Quantum Max Cut on a triangle-free graph with 8 vertices and 11 edges

On 8 qubits, hᵢⱼ = (1 − SWAPᵢⱼ)/2 projects on a singlet. Bound the top eigenvalue λ of Σ hᵢⱼ over the 11 edges 1–2, 1–4, 2–3, 2–5, 2–8, 3–4, 4–5, 4–8, 5–6, 6–7, 7–8.

Bounds are rounded outwards (lower ones down, upper ones up). Percentages come from the printed bounds, and the share of λ that the matching achieves is rounded down.

Any state's score bounds λ from below. A maximum cut, {1,3,5,7,8} | {2,4,6}, misses 7–8, and scores 10/2 as a product state. Singlets on the matching 1–4, 2–3, 5–6, 7–8 leave 1/4 on the other edges, and score 4 + 7/4 = 5.75.

From above, a star of d edges has Σh ≤ (d+1)/2, so the positive parts of 2⟨h⟩ − 1 form a fractional matching. Its dual, yᵢ + yⱼ ≥ 1 with y = 1 on {2,4,5,7} (0 elsewhere), gives λ ≤ (11 + 4)/2 = 7.5.

Squares of Hermitian operators are nonnegative, and expand by h² = h and {hᵢⱼ, hᵢₖ} = (hᵢⱼ + hᵢₖ − hⱼₖ)/2. Images are under the 8 symmetries generated by (1 3), (5 8)(6 7) and (2 4).
  (10 − 5(h₁₂ + h₂₃) − 3(h₂₅ + h₂₈))² = 100 − 47.5(h₁₂ + h₂₃) − 31.5(h₂₅ + h₂₈) − 12.5h₁₃ − 7.5(h₁₅ + h₁₈ + h₃₅ + h₃₈) − 4.5h₅₈, weight 5, 2 images
  (8 − 3(h₂₅ + h₄₅) − 5h₅₆)² = 64 − 27(h₂₅ + h₄₅) − 40h₅₆ − 4.5h₂₄ − 7.5(h₂₆ + h₄₆), weight 3, 2 images
  (3 − 2(h₅₆ + h₆₇))² = 9 − 6(h₅₆ + h₆₇) − 2h₅₇, weight 20, 2 images
The weighted sum is ≥ 0, with constant 2×5×100 + 2×3×64 + 2×20×9 = 1744. Dropping non-edges, each coefficient of −h should reach 239:
  1–2, 1–4, 2–3, 3–4: 5×47.5 = 237.5, short by 1.5 each
  2–5, 2–8, 4–5, 4–8: 5×31.5 + 3×27 = 238.5, short by 0.5 each
  5–6, 7–8: 3×40 + 20×6 = 240
  6–7: 2×20×6 = 240
Since h ≤ 1, λ ≤ (1744 + 8)/239 < 7.3306.

Diagonalization certifies 6.73295 ≤ λ ≤ 6.73296. Measured from the lower end, the stars are 11% off and these squares 8.9%. At level k of a hierarchy, a semidefinite program finds the best sum of squares of degree-k polynomials in Paulis or swaps:
  Pauli level 1 (11 moments): λ ≤ 10.1138, 50% off
  swap level 1 (62 moments): λ ≤ 6.8030, 1.0% off
  Pauli level 2 (62 moments): λ ≤ 6.7454, 0.18% off
  swap level 1 plus products of two edges (109 moments): λ ≤ 6.73296, <0.001% off

Uncertified ⟨h⟩ at swap level 1 (in brackets, the top eigenstate), for one edge of each symmetry class: 0.68 (0.71) on 1–2, 0.50 (0.45) on 2–5, 0.79 (0.91) on 5–6, 0.52 (0.28) on 6–7.

Total spin 4 scores 0. For each lower total spin S, the top eigenvalue, and its bound from swap level 1 with ⟨hS²⟩ = S(S+1)⟨h⟩ imposed:
  S = 3, irrep [7,1], dimension 8 − 1 = 7: x/2 ≈ 3.125, where x³ − 10x² + 26x − 16 = 0; bound 3.125
  S = 2, irrep [6,2], dimension 28 − 8 = 20: 5.224; bound 5.279
  S = 1, irrep [5,3], dimension 56 − 28 = 28: 6.601; bound 6.620
  S = 0, irrep [4,4], dimension 70 − 56 = 14: x/2 ≈ 6.733, where x⁴ − 36x³ + 464x² − 2520x + 4820 = 0; bound 6.743
Only S = 0 has a bound reaching λ.

By the printed squares alone, the matching achieves 5.75/7.3306 ≥ 78.4% of λ.